A sum of squares for two coupled anharmonic coordinates

(a) A particle in two dimensions has H = −∇² + V with V = x⁴ + y⁴ − xy² + 2x² (ħ²/2m = 1). E₀ is its lowest energy. Enclose E₀ between a sum of squares and a Gaussian.
(b) As in (a), with V = x⁴ + y⁴ − 2xy² + 2x².
(c) As in (a), with V = x⁴ + y⁴ − 4xy² + 2x².

Bounds are rounded outwards (lower ones down, upper ones up). Gaps and percentages come from the rounded numbers as printed.

(a) For any real vector field W, H = ΣAᵢ†Aᵢ + U with Aᵢ = ∂ᵢ + Wᵢ and U = V + div W − |W|². So E₀ ≥ min U.

W = (x, y) has div W = 2 and |W|² = x² + y², so
  U = x⁴ + y⁴ − xy² + x² − y² + 2
    = x⁴ + (y² − x/2 − 1/2)² + (3/4)(x − 1/3)² + 5/3
and E₀ ≥ 5/3 > 1.666.

W = (3x/2, y) has div W = 5/2 and |W|² = 9x²/4 + y², so
  U = x⁴ + y⁴ − xy² − x²/4 − y² + 5/2
    = (x² − 3/8)² + (y² − x/2 − 1/2)² + (1/4)(x − 1)² + 119/64
and E₀ ≥ 119/64 > 1.859.

W = (8x/5 − 1/10, 4y/5) has div W = 12/5 and |W|² = 64x²/25 + 16y²/25 − 8x/25 + 1/100, so
  U = x⁴ + y⁴ − xy² − 14x²/25 − 16y²/25 + 8x/25 + 239/100
    = (x² − 41/100)² + (y² − x/2 − 8/25)² + x²/100 + 4239/2000
and E₀ ≥ 4239/2000 > 2.119.

W = (8x/5 − 3y²/10, 9y/10) has div W = 5/2 and |W|² = 9y⁴/100 − 24xy²/25 + 64x²/25 + 81y²/100, so
  U = x⁴ + 91y⁴/100 − xy²/25 − 14x²/25 − 81y²/100 + 5/2
    = (x² − 29/100)² + (91/100)(y² − 2x/91 − 81/182)² + (89/4550)(x − 81/178)² + 993063/445000
and E₀ ≥ 993063/445000 > 2.231.

Upper bound. Let ψ² be Gaussian with variances (α, β) and mean (x₀, 0), so that its kinetic energy is 1/(4α) + 1/(4β). Here ⟨V⟩ = x₀⁴ + 6x₀²α + 3α² + 3β² − x₀β + 2x₀² + 2α. With α = 1/4, β = 1/3 and x₀ = 1/20, E₀ ≤ (1 + 3/4) + (30601/160000 + 1/3 − 1/60 + 101/200) < 2.763.

So 2.231 ≤ E₀ ≤ 2.763, a gap of 20% of the zero-point energy. Numerically (uncertified) E₀ ≈ 2.7227. On the same scale the lower bounds 1.666, 1.859, 2.119 and 2.231 miss it by 39%, 32%, 22% and 18%, and the upper by 1.5%.

(b) W = (x, y) has div W = 2 and |W|² = x² + y², so
  U = x⁴ + y⁴ − 2xy² + x² − y² + 2
    = (x² − 2y²/3 + 1/6)² + (5/9)(y² − 3x/5 − 1)² + (4/3)(xy − y/2)² + (7/15)(x − 5/7)² + 33/28
and E₀ ≥ 33/28 > 1.17.

W = (4x/3, 2y/3) has div W = 2 and |W|² = 16x²/9 + 4y²/9, so
  U = x⁴ + y⁴ − 2xy² + 2x²/9 − 4y²/9 + 2
    = (x² − y²/4 − 5/36)² + (15/16)(y² − 8x/15 − 73/135)² + (1/2)(xy − y)² + (7/30)(x − 73/63)² + 790/567
and E₀ ≥ 790/567 > 1.39.

W = (4x/3 − 1/6, 2y/3) has div W = 2 and |W|² = 16x²/9 + 4y²/9 − 4x/9 + 1/36, so
  U = x⁴ + y⁴ − 2xy² + 2x²/9 − 4y²/9 + 4x/9 + 71/36
    = (x² − 7/18)² + (y² − x − 2/9)² + 287/162
and E₀ ≥ 287/162 > 1.77.

W = (8x/5 − 3y²/5, 4y/5) has div W = 12/5 and |W|² = 9y⁴/25 − 48xy²/25 + 64x²/25 + 16y²/25, so
  U = x⁴ + 16y⁴/25 − 2xy²/25 − 14x²/25 − 16y²/25 + 12/5
    = (x² − 61/200)² + (16/25)(y² − x/16 − 33/64)² + (19/400)(x − 33/76)² + y²/50 + 202147/95000
and E₀ ≥ 202147/95000 > 2.12.

Upper bound. Here ⟨V⟩ = x₀⁴ + 6x₀²α + 3α² + 3β² − 2x₀β + 2x₀² + 2α. With α = 3/10, β = 2/5 and x₀ = 1/10, E₀ ≤ (5/6 + 5/8) + (2881/10000 + 12/25 − 2/25 + 31/50) = 82993/30000 < 2.77.

So 2.12 ≤ E₀ ≤ 2.77, a gap of 24% of the zero-point energy. Numerically (uncertified) E₀ ≈ 2.673. On the same scale the lower bounds 1.17, 1.39, 1.77 and 2.12 miss it by 56%, 48%, 34% and 21%, and the upper by 3.6%.

(c) W = (x/2, y/4) has div W = 3/4 and |W|² = x²/4 + y²/16, so
  U = x⁴ + y⁴ − 4xy² + 7x²/4 − y²/16 + 3/4
    = (x² − y²/2 − 1/8)² + (3/4)(y² − 4x/3 − 19/24)² + (xy − y)² + (2/3)(x − 19/16)² − 173/256
and E₀ ≥ −173/256 > −0.68.

W = (x − 2/3, y/6) has div W = 7/6 and |W|² = x² + y²/36 − 4x/3 + 4/9, so
  U = x⁴ + y⁴ − 4xy² + x² − y²/36 + 4x/3 + 13/18
    = (x² − y²/2 − 1/4)² + (3/4)(y² − 4x/3 − 23/27)² + (xy − y)² + (1/6)(x − 10/9)² − 13/144
and E₀ ≥ −13/144 > −0.10.

W = (2x − 15y²/16, y/4) has div W = 9/4 and |W|² = 225y⁴/256 − 15xy²/4 + 4x² + y²/16, so
  U = x⁴ + 31y⁴/256 − xy²/4 − 2x² − y²/16 + 9/4
    = (x² − 9/8)² + (31/256)(y² − 32x/31 − 8/31)² + (15/124)(x − 4/15)² + 929/960
and E₀ ≥ 929/960 > 0.96.

Upper bound. Here ⟨V⟩ = x₀⁴ + 6x₀²α + 3α² + 3β² − 4x₀β + 2x₀² + 2α. With α = 1/4, β = 1/2 and x₀ = 1/4, E₀ ≤ (1 + 1/2) + (73/256 + 3/4 − 1/2 + 5/8) = 681/256 < 2.67.

So 0.96 ≤ E₀ ≤ 2.67, a gap of 51% of the zero-point energy (3.38). Numerically (uncertified) E₀ ≈ 2.375. On the same scale the lower bounds −0.68, −0.10 and 0.96 miss it by 90%, 73% and 42%, and the upper by 8.7%.